Completing the square for LiH₆⁸⁺ as a capped trigonal prism

Nuclei 1–3 (charge 1) are at height z = 0.24, 0.36 from the z axis, at azimuths 0°, 120° and 240°; nuclei 4–6 (charge 1) are at height z = −0.24, 0.36 from the z axis, at azimuths 0°, 120° and 240°; nucleus 7 (charge 3) is at (0,0,0.72). They are held fixed. An electron in ℝ³, at distances r₁, …, r₇ from them, has H = −½Δ − 1/r₁ − … − 1/r₆ − 3/r₇ in atomic units. We bound its ground energy E from below by an inequality that holds point by point.

Bounds are rounded outwards (lower ones down, upper ones up), and the proved floor on W also leaves a small margin. Gaps, and the percentages of them closed, come from the printed numbers.

For any real vector field F, ‖∇ψ + Fψ‖² ≥ 0 shows that E is at least the infimum of W = V + ½div F − ½|F|², V being H's potential. With unit vectors uᵢ pointing away from the nuclei, div uᵢ = 2/rᵢ. So F = u₁ + u₂ + u₃ + u₄ + u₅ + u₆ + 3u₇ cancels V exactly, but reaches |F| = 9 far away and proves only E ≥ −40.5.

The point group C₃v makes the sites within {1–3} and {4–6} equivalent. The distances are
site | to 1 | to 2 | to 3 | to 4 | to 5 | to 6 | to 7
1 | 0 | 0.624 | 0.624 | 0.48 | 0.787 | 0.787 | 0.6
4 | 0.48 | 0.787 | 0.787 | 0 | 0.624 | 0.624 | 1.03
7 | 0.6 | 0.6 | 0.6 | 1.03 | 1.03 | 1.03 | 0

Keep those cusps but let F = Σ fᵢuᵢ weaken with tᵢ = rᵢ/(rᵢ + 0.6). Then V + ½div F = Σ [(fᵢ − Zᵢ)/rᵢ + ½uᵢ·∇fᵢ], Zᵢ being the charges. Tuning the coefficients, and then searching among round ones nearby, gives
f₁ = 1 − 2.7t₁ − 2.7t₁² − 0.5t₁(t₂+t₃) + 2.9t₁t₄ − 0.1t₁(t₅+t₆) + 1.7t₁t₇,
f₄ = 1 − 1.6t₄ − 3t₄² − 0.7t₄t₁ + 1.6t₄(t₂+t₃) + 1.2t₄(t₅+t₆) + 0.6t₄t₇,
f₇ = 3 + 0.9t₇ − 3.1t₇² + 1.9t₇(t₁+t₂+t₃) − 1.4t₇(t₄+t₅+t₆),
and the others by symmetry. Far away every t is 1, so Σ fᵢ = 3×(−1) + 3×1.9 + 2.3 = 5 and W = −12.5. At some nearer points, in floating point, with W from the two rounded columns before it:
point | all tᵢ | all fᵢ | V + ½div F | ½F² | W
centroid | 0.39 0.39 0.39 0.45 0.45 0.45 0.51 | 0.19 0.19 0.19 0.73 0.73 0.73 2.82 | −12.423 | 1.149 | −13.572
midway 1–4 | 0.29 0.53 0.53 0.29 0.53 0.53 0.57 | 0.34 −0.11 −0.11 1.18 0.51 0.51 2.88 | −9.596 | 2.705 | −12.301
midway 1–7 | 0.33 0.47 0.47 0.55 0.59 0.59 0.33 | 0.33 −0.04 −0.04 0.80 0.50 0.50 2.95 | −11.242 | 1.669 | −12.911
midway 1–2 | 0.34 0.34 0.47 0.49 0.49 0.55 0.46 | 0.34 0.34 0.03 0.77 0.77 0.44 2.79 | −11.982 | 1.427 | −13.409
midway 4–5 | 0.49 0.49 0.55 0.34 0.34 0.47 0.62 | −0.26 −0.26 −0.26 1.01 1.01 0.69 3.16 | −9.222 | 3.711 | −12.933
At a nucleus W stays finite, but can depend on the direction of approach: −12.68 ± 0.95 at 1, −10.66 ± 2.23 at 4 and −12.58 ± 1.08 at 7. The lowest value that a search finds is −13.696, at the distances 0.60, 0.82, 0.60, 1.0, 1.2, 1.0, 0.29 from the nuclei. Points prove nothing between them, so interval arithmetic covers space, up to symmetry, with about 80000 boxes, and proves W ≥ −13.71 in all of them and beyond. Hence E ≥ −13.71.

W is concave in the coefficients, so tuning them is a convex problem. The proved floors below come from unrounded coefficients, tuned with a penalty on their size and a margin far away to spare boxes; the last column is the optimum without those, on sample points and uncertified. If ten million boxes give no proof, the penalty is raised, and the table counts only the last try. Gaps are measured from the top of −13.252 ≤ E ≤ −13.239, which 14 Sturmian shells give in 1.5 s.
terms in fᵢ | coefficients | E ≥ | gap/(−E) | boxes | time | optimum
tᵢ | 3 | −18.4 | 39% | 3000 | 0.2 s | −18.3
up to tᵢ² | 6 | −16.3 | 23% | 10000 | 0.3 s | −16.2
up to tᵢ⁴ | 12 | −14.8 | 12% | 50000 | 0.8 s | −14.7
up to tᵢ², tᵢtⱼ | 16 | −13.54 | 2.3% | 3000000 | 37 s | −13.51
up to tᵢ³, tᵢtⱼ | 19 | −13.37 | 0.99% | 4000000 | 43 s | −13.36
up to tᵢ⁴, tᵢtⱼ, tᵢ²tⱼ, tᵢtⱼ² | 42 | −13.306 | 0.51% | 5000000 | 56 s | −13.270

From the optimum −16.2, two more powers of tᵢ close 51% of the gap, and the products tᵢtⱼ instead close 91%. Leaving out one product and its symmetric partners lowers the optimum −13.51 to −13.68 for t₁t₇ (0.6 apart), −13.64 for t₄t₇ (1.03 apart) and −13.63 for t₁t₄ (0.48 apart), but widens the fourth row's optimal gap by under a fifth for t₁t₂ (0.624 apart), t₁t₅ (0.787 apart) or t₄t₅ (0.624 apart).